From density inequalities to an energy bound: Md³¹⁺

The mendelevium ion Md³¹⁺ has 70 electrons and a fixed nucleus, with H = Σᵢ(−½∇ᵢ² − 101/rᵢ) + W (continuum, nonrelativistic, atomic units), where W sums 1/rᵢⱼ over 2415 pairs. A state with density ρ has kinetic energy T ≥ K∫ρ^(5/3) with K = 2.235 (Lieb–Thirring, with Frank, Hundertmark, Jex and Nam's constant), and ⟨W⟩ ≥ D(ρ) − C∫ρ^(4/3) with C = 1.68 (Lieb–Oxford), where D is the Hartree energy. Use them to bound Md³¹⁺'s lowest energy E.

Bounds are rounded outwards (lower ones down, upper ones up). Gaps and percentages come from the printed numbers.

The Hartree–Fock determinant [Xe] 4f¹⁴ 5d² ³F gives E ≤ −31620. It has T = 31620 against K∫ρ^(5/3) = 23548, and a repulsion 467 below its Hartree energy against the allowance C∫ρ^(4/3) = 1023 (ρ spherically averaged). So Lieb–Thirring gives away 8072, or 26% of T, and Lieb–Oxford 556.

Without W, Lieb–Thirring gives E ≥ −1.471 × 101² × 70^(1/3) ≥ −61843, where the exact shells give −101²(2/2 + 8/8 + 18/18 + 32/32 + 10/50) ≥ −42845. To keep W, use D(ρ) ≥ ∫Vρ − D(σ), which drops D(ρ − σ) ≥ 0. Here σ is a sum of Gaussians of charges q and radii a, with the potential V = Σq erf(r/a)/r. Then E ≥ 70μ − D(σ) + ∫min[Kρ^(5/3) − Cρ^(4/3) − (101/r − V + μ)ρ], minimized over ρ at each point. With (q, a) = (1.1, 0.0059), (6.7, 0.028), (21.9, 0.089), (40.1, 0.25) and μ = −49, E ≥ −47786. That is still 4941 below the bare shells.

Instead, apply Lieb–Thirring only to a share ε of T, just to tame the concave term, and keep the rest exact. As f(ρ) = εKρ^(5/3) − Cρ^(4/3) ≥ −C²ρ/(4εK), that costs about εT + 70C²/(4εK) = 31620ε + 22.1/ε, which suggests ε ≈ 0.026. The full bound is best at ε = 0.026, which leaves 70 electrons in h = −0.487∇² − 101/r + V − C²/(0.104K), a shift of about 12.1. Then (q, a) = (1.2, 0.0084), (5.1, 0.033), (14.3, 0.087), (33.7, 0.23), (15.8, 0.47) gives D(σ) ≤ 9975.40 (the unrounded sum of self-energies near 68.4, 314, 938, 1970, 212 and cross terms near 203, 222, 198, 45.5, 884, 835, 193, 2211, 533, 1148) and, per electron, the lower bounds 1s² −4608.92, 2s² −845.31, 2p⁶ −820.49, 3s² −250.09, 3p⁶ −237.99, 3d¹⁰ −215.49, 4s² −96.49, 4p⁶ −90.79, 4d¹⁰ −80.19, 4f¹⁴ −65.51, 5s² −52.13, 5p⁶ −49.64, 5d² −45.14, so E ≥ −22863.56 − 9975.40 ≥ −32839.

A better line under f is a tangent to its convex envelope g, taken at the local value of σ: f(ρ) ≥ g(σ) + g′(σ)(ρ − σ). For ε = 0.037, g = f above ρ = (C/(2εK))³ = 1048, where the determinant has about 19 electrons. Now h = −0.4815∇² − 101/r + V + g′(σ), with (q, a) = (0.16, 0.0044), (1.2, 0.01), (5.2, 0.035), (14, 0.088), (34.5, 0.23), (15, 0.48). The tables give its terms at a few radii (adding V's parts as rounded), and then its filled levels beside the unscreened ones.

r | σ | V | g′(σ)
0.01 | 105000 | 16 + 101 + 163 + 179 + 169 + 35 = 663 | 201
0.02 | 23700 | 8 + 60 + 151 + 176 + 169 + 35 = 599 | 49.4
0.05 | 6010 | 3 + 24 + 99 + 162 + 167 + 35 = 490 | 4.83
0.1 | 1470 | 2 + 12 + 52 + 125 + 159 + 35 = 385 | −7.65
0.2 | 281 | 0.8 + 6.0 + 26.0 + 69.9 + 134.8 + 33.3 = 270.8 | −8.53
0.5 | 12.7 | 0.3 + 2.4 + 10.4 + 28.0 + 68.9 + 25.8 = 135.8 | −8.53
1 | 0.317 | 0.2 + 1.2 + 5.2 + 14.0 + 34.5 + 15.0 = 70.1 | −8.53

subshell | electrons | −101²/(1.926n²) | determinant's orbital energy | level ≥
1s | 2 | −5296 | −4543 | −4475.89
2s | 2 | −1324 | −838 | −829.68
2p | 6 | −1324 | −813 | −808.34
3s | 2 | −588 | −245 | −245.55
3p | 6 | −588 | −233 | −234.70
3d | 10 | −588 | −210 | −214.07
4s | 2 | −331 | −89.6 | −93.07
4p | 6 | −331 | −83.7 | −87.72
4d | 10 | −331 | −72.8 | −77.52
4f | 14 | −331 | −57.7 | −63.11
5s | 2 | −212 | −42.2 | −48.82
5p | 6 | −212 | −39.4 | −46.44
5d | 2 | −212 | −34.9 | −42.03

With D(σ) ≤ 9984.80 (the unrounded sum of self-energies near 2.32, 57.4, 308, 889, 2065, 187 and cross terms near 19.8, 26.6, 28.7, 27.1, 5.64, 193, 214, 203, 42.3, 867, 870, 183, 2213, 486, 1097) and ∫[σg′(σ) − g(σ)] ≤ 308.21, E ≥ −22332.72 − 9984.80 − 308.21 ≥ −32626. Other shares, with σ refitted, give:

ε | constant shift: E ≥ | tangent: E ≥ | gain
0.009 | −33896 | −33890 | 6
0.02 | −32898 | −32814 | 84
0.07 | −33818 | −32800 | 1018
0.1 | −34840 | −33044 | 1796

Evaluating each step in the determinant splits the gap (uncertified):

step | constant, ε = 0.026 | tangent, ε = 0.037
Lieb–Oxford | 556 | 556
Lieb–Thirring on εT | 210 | 299
replacing f by a line | 440 | 141
D(ρ − σ) | 1 | 1
the rest (orbital relaxation, mesh and rounding) | 12 | 9

The pointwise, constant and tangent bounds miss the determinant by 51%, 3.9% and 3.2% of its energy. In the last, Lieb–Oxford causes 55% of the gap. The bound −32626 closes 91% of the bare shells' gap. Onsager's smearing, which needs no share of T, gives the best bound, E ≥ −32070. The pointwise, constant and tangent bounds took 0.9, 2 and 9 seconds, but the constant one started from the σ of Onsager's bound, which took 9.